Delsarte–Yudin and Cohn–Woo three-point bounds for 22 axes on ℝP³ with the Riesz repulsion 1/√r

N = 22 undirected axes in ℝ⁴ act as classical particles. Two at an angle θ have the distance r = sin θ. (As unit quaternions they are orientations of a rigid body, and θ is half the rotation angle.) The energy E sums 1/√r over all 231 pairs, and E₀ is its minimum.

Bounds are rounded outwards (lower ones down, upper ones up). The percentages that pairs and triples leave or close come from the printed bounds, and shares of the slack are rounded so that they add up.

With t = cos²θ, a pair has f(t) = 1/(1 − t)^(1/4). The zonal polynomials of ℝP³ are P₁ = (4t − 1)/3, P₂ = (16t² − 12t + 1)/5, P₃ = (64t³ − 80t² + 24t − 1)/7, P₄ = (256t⁴ − 448t³ + 240t² − 40t + 1)/9, … By the addition theorem, each structure factor S_k = 1 + (1/11) Σ_pairs P_k(t) is a sum of squares. For h = Σ c_k P_k,
E = 242 c₀ − 11 h(1) + Σ_pairs (f − h) + 11 Σ_(k≥1) c_k S_k,
so E₀ ≥ 242 c₀ − 11 h(1) if h ≤ f and c₁, c₂, … ≥ 0.

Where should h touch f? The uniform moments are ⟨t^j⟩ = 1/4, 1/8, 5/64, 7/128, … If S₁ to S_m vanished, a particle's 21 partners would have Σ t^j = 22⟨t^j⟩ − 1 = 9/2, 7/4, 23/32, 13/64, … up to j = m. Rule m, the Gauss or Radau quadrature for these sums, puts w partners at each root t of a polynomial. As f's derivatives are nonnegative, its Hermite interpolant there is an h ≤ f. Each has c_k ≥ 0, and proves E₀ ≥ 11 Σ w f. The last column is the rule's own 1 + Σ w P_(m+1)(t), which no real configuration can make negative. All entries are calculated from the unrounded t and w.
m | polynomial | t (w) | f(t) | lower bound | S_(m+1)
1 | 14t − 3 | 3/14 (21) | 1.062 | 245.35 | −2.5
2 | t(18t − 7) | 0 (9.43), 7/18 (11.57) | 1.000, 1.131 | 247.676 | −0.35
3 | 96t² − 42t + 1 | 0.025 (10.74), 0.412 (10.26) | 1.006, 1.142 | 247.7906 | 2.6
At m = 4, the rule has a root outside (0, 1). Rule 3 has S₅ = 0.96, S₆ = −0.37, S₇ = 2.0, S₈ = 1.0, S₉ = 1.0. Imposing S_k ≥ 0 up to k = 16 gives 247.7941.

For an explicit h of degree 3, round the nodes to 0.05, 0.05, 0.4, 0.4 (doubled where h is tangent). Calculated unrounded and shown to 6 decimals, f's divided differences are
order 0: 1.012906, 1.012906, 1.136219, 1.136219
order 1: 0.266554, 0.352324, 0.473425
order 2: 0.245057, 0.346002
order 3: 0.288412
h = 1.012906 + 0.266554(t − 0.05) + 0.245057(t − 0.05)² + 0.288412(t − 0.05)²(t − 0.4)
= 0.999902 + 0.254306t + 0.100851t² + 0.288412t³
= 1.098618 + 0.369132 P₁ + 0.144177 P₂ + 0.031545 P₃.
Here f − h = (t − 0.05)²(t − 0.4)² f⁽⁴⁾(ξ)/24 ≥ 0, h(1) = 1.643472 and E₀ ≥ 247.787.

Could real particles follow rule 3? Call its shells A, B. The polynomials ℓ_a = Σ ℓ_ak P_k that are 1 on shell a and 0 on the others are 0.4192 − 1.9382 P₁, 0.5808 + 1.9382 P₁. Sums of their products would be uniform averages, so a pair in shell c, at t, would carry 22 Σ ℓ_ak ℓ_bk P_k(t)/n_k − ℓ_a(1)δ_bc − ℓ_b(1)δ_ac triangles with the other sides a and b, where n_k = 1, 9 counts harmonics. The table uses the unrounded t and ℓ.
ab on c | Gram determinant (best signs) | count
AA on A | 0.932 | 4.153
AB on A | 0.57 | 5.589
BB on A | 0.281 | 4.669
AA on B | 0.57 | 5.853
AB on B | 0.281 | 4.889
BB on B | 0.293 | 4.369
The counts aren't all integers.

For three distinct particles x, y, z let u = x·y, v = x·z, p = y·z − uv and q = (1 − u²)(1 − v²). The zonal polynomials of the azimuths about x become Q₀ = 1, Q₁ = p, Q₂ = (3p² − q)/2, Q₃ = (5p³ − 3pq)/2, Q₄ = (35p⁴ − 30p²q + 3q²)/8, Q₅ = (63p⁵ − 70p³q + 15pq²)/8, … Averaged over triples, for i, j of the parity of k, M_k[i, j] = 20⟨u^i v^j Q_k⟩ + ⟨u^(i+j) (1 − u²)^k⟩ is positive semidefinite, by the same addition theorem, and the Gram determinant requires q ≥ p². A semidefinite program adds this up to total degree D, and interval arithmetic verifies its bound.
D | moments | nearest shells t (w) with w > 0.06, uncertified | lower bound | seconds
12 | 33 | 0 (5.3), 0.06 (5.7), 0.41 (10) | 247.7942 | 0.3
16 | 63 | 8×10⁻⁵ (3.7), 0.03 (6.3), 0.16 (1.2), 0.42 (9.9) | 247.7978 | 0.6
20 | 107 | 0.0009 (5.1), 0.04 (5), 0.2 (0.9), 0.32 (1.7), 0.43 (8.4) | 247.8031 | 2.6
24 | 168 | 0.01 (8), 0.07 (2.4), 0.3 (2), 0.43 (8.6) | 247.8037 | 19

The best of 1000 numerical descents has, numerically, 6 kinds of site (6 + 6 + 3 + 3 + 2 + 2), with t from 0 to 0.503. Its verified energy gives 247.8037 ≤ E₀ ≤ 247.8258. Random positions average 257.065, so the correlation energy (the amount that the upper bound saves) is 9.239. Pairs alone leave 0.34% of the correlation energy. Triples close 0.3% of that at D = 12, 11.7% at D = 16, 28.4% at D = 20 and 30.3% at D = 24, leaving 0.24%.

At D = 20 the gain over pairs (uncertified) falls to 63% without M₁, 65% without M₂, 76% without M₃, 85% without M₄ and 94% without M₅. It stays above 95% without any one of q ≥ p² and M₀. These tests don't cover the other constraints. At D = 24, S₁ to S₇ are 0, 0.00021, 0.0021, 2.7, 0.60, 0.26, 1.4 in the relaxed optimum (where 0 means under 10⁻⁴) and 0.00010, 0.0016, 0.044, 2.7, 0.65, 0.30, 1.3 in the trial. On the trial, the certificate's slack comes from M₂ (43%), M₃ (16%), penalized triangles (13%), M₄ (9%), M₁ (7%) and smaller terms (12%). No pair's slack can exceed the gap, so interval bounds on it show that a ground state has every r ≥ 0.27.